Bazley's bounds for a two-electron quantum dot

Two electrons in ℝ² have H = ½(p₁² + p₂² + r₁² + r₂²) + V in oscillator units, with V = 2/r at distance r. In effective atomic units that is ω = 1/4. E is the lowest level with relative angular momentum 1 (a triplet) and an unexcited centre of mass.

Bounds are rounded outwards (lower ones down, upper ones up). Gaps and other percentages come from the printed numbers.

Write the state as f(r) times the free r exp(−r²/4). On f, H = 3 + K + V, and means ⟨…⟩ have the weight r³ exp(−r²/2). Here Krᵏ = k rᵏ − k(k + 2) rᵏ⁻², so Kr² = −8 + 2r² and Kr⁴ = −24r² + 4r⁴. ⟨Krᵏ⟩ = 0 and ⟨r⟩ = μ = (3/2)√(π/2) ≈ 1.879971 give ⟨r⁻¹⟩ = (1/3)μ, ⟨r²⟩ = 4, ⟨r³⟩ = 5μ, ⟨r⁴⟩ = 24, ⟨r⁵⟩ = 35μ, ⟨r⁶⟩ = 192, ⟨r⁷⟩ = 315μ, ⟨r⁸⟩ = 1920 and ⟨r⁹⟩ = 3465μ.

K has eigenfunctions f₀ = 1, f₁ = 1 − (1/4)r² and f₂ = 1 − (1/2)r² + (1/24)r⁴, at 0, 2 and 4, and ⟨f₁²⟩ = ⟨1 − (1/2)r² + (1/16)r⁴⟩ = 1 − 2 + 3/2 = 1/2 and ⟨f₂²⟩ = ⟨1 − r² + (1/3)r⁴ − (1/24)r⁶ + (1/576)r⁸⟩ = 1 − 4 + 8 − 8 + 10/3 = 1/3. If P projects on the first n, Schwarz's inequality gives Bazley's V ≥ P(PV⁻¹P)⁻¹P. K plus this smaller operator is an n × n matrix with all other levels untouched, so its levels are lower bounds. V⁻¹ = r/2 needs
⟨f₀|r|f₀⟩ = ⟨r⟩ = μ
⟨f₀|r|f₁⟩ = ⟨r − (1/4)r³⟩ = μ − (5/4)μ = −(1/4)μ
⟨f₁|r|f₁⟩ = ⟨r − (1/2)r³ + (1/16)r⁵⟩ = μ − (5/2)μ + (35/16)μ = (11/16)μ
⟨f₀|r|f₂⟩ = ⟨r − (1/2)r³ + (1/24)r⁵⟩ = μ − (5/2)μ + (35/24)μ = −(1/24)μ
⟨f₁|r|f₂⟩ = ⟨r − (3/4)r³ + (1/6)r⁵ − (1/96)r⁷⟩ = μ − (15/4)μ + (35/6)μ − (105/32)μ = −(19/96)μ
⟨f₂|r|f₂⟩ = ⟨r − r³ + (1/3)r⁵ − (1/24)r⁷ + (1/576)r⁹⟩ = μ − 5μ + (35/3)μ − (105/8)μ + (385/64)μ = (107/192)μ.
Normalized, V⁻¹ ≈ [[0.9400, −0.3323, −0.06784], [−0.3323, 1.292, −0.4557], [−0.06784, −0.4557, 1.572]], which is inverted before rounding.
n = 1 gives the level 2/(μ) ≈ 1.064 < 2, so E − 3 ≥ 1.063.
For n = 2, inverting and adding K gives [[1.170, 0.301], [0.301, 2.851]], with lowest eigenvalue 2.0105 − √(0.8405² + 0.301²) ≈ 1.118 < 4, so E − 3 ≥ 1.117.
For n = 3, inverting and adding K gives [[1.2044, 0.3654, 0.1579], [0.3654, 2.9727, 0.2978], [0.1579, 0.2978, 4.7295]], with lowest eigenvalue 1.129 < 6, so E − 3 ≥ 1.129.

From above, ⟨1/r − (1/4)r⟩ = (1/3)μ − (1/4)μ = (1/12)μ and ⟨1/r − (1/2)r + (1/16)r³⟩ = (1/3)μ − (1/2)μ + (5/16)μ = (7/48)μ give the Ritz matrix [[1.253, 0.443], [0.443, 3.097]], with lowest eigenvalue 2.175 − √(0.922² + 0.443²) ≈ 1.152. Here are the bounds on E − 3, with gaps relative to V's shift of this level, about 1.14.
n | lower | upper | gap
1 | 1.063 | 1.254 | 17%
2 | 1.117 | 1.153 | 3.2%
4 | 1.1337 | 1.1438 | 0.89%
8 | 1.1390 | 1.1422 | 0.28%
16 | 1.1408 | 1.1419 | 0.096%
32 | 1.14143 | 1.14178 | 0.031%
The last step divides the gap by 0.096/0.031 ≈ 3.1 ≈ 2^1.6, and 92% of the rest is the lower bound's, measured from the middle of the final enclosure. Even functions miss the cusp f′(0)/f(0) = 2/3. Inner projections and Rayleigh–Ritz on 6 powers of r, odd ones included (20 ms), give 1.14175182195 ≤ E − 3 ≤ 1.14175182234. Altogether 4.14175182195 ≤ E ≤ 4.14175182234.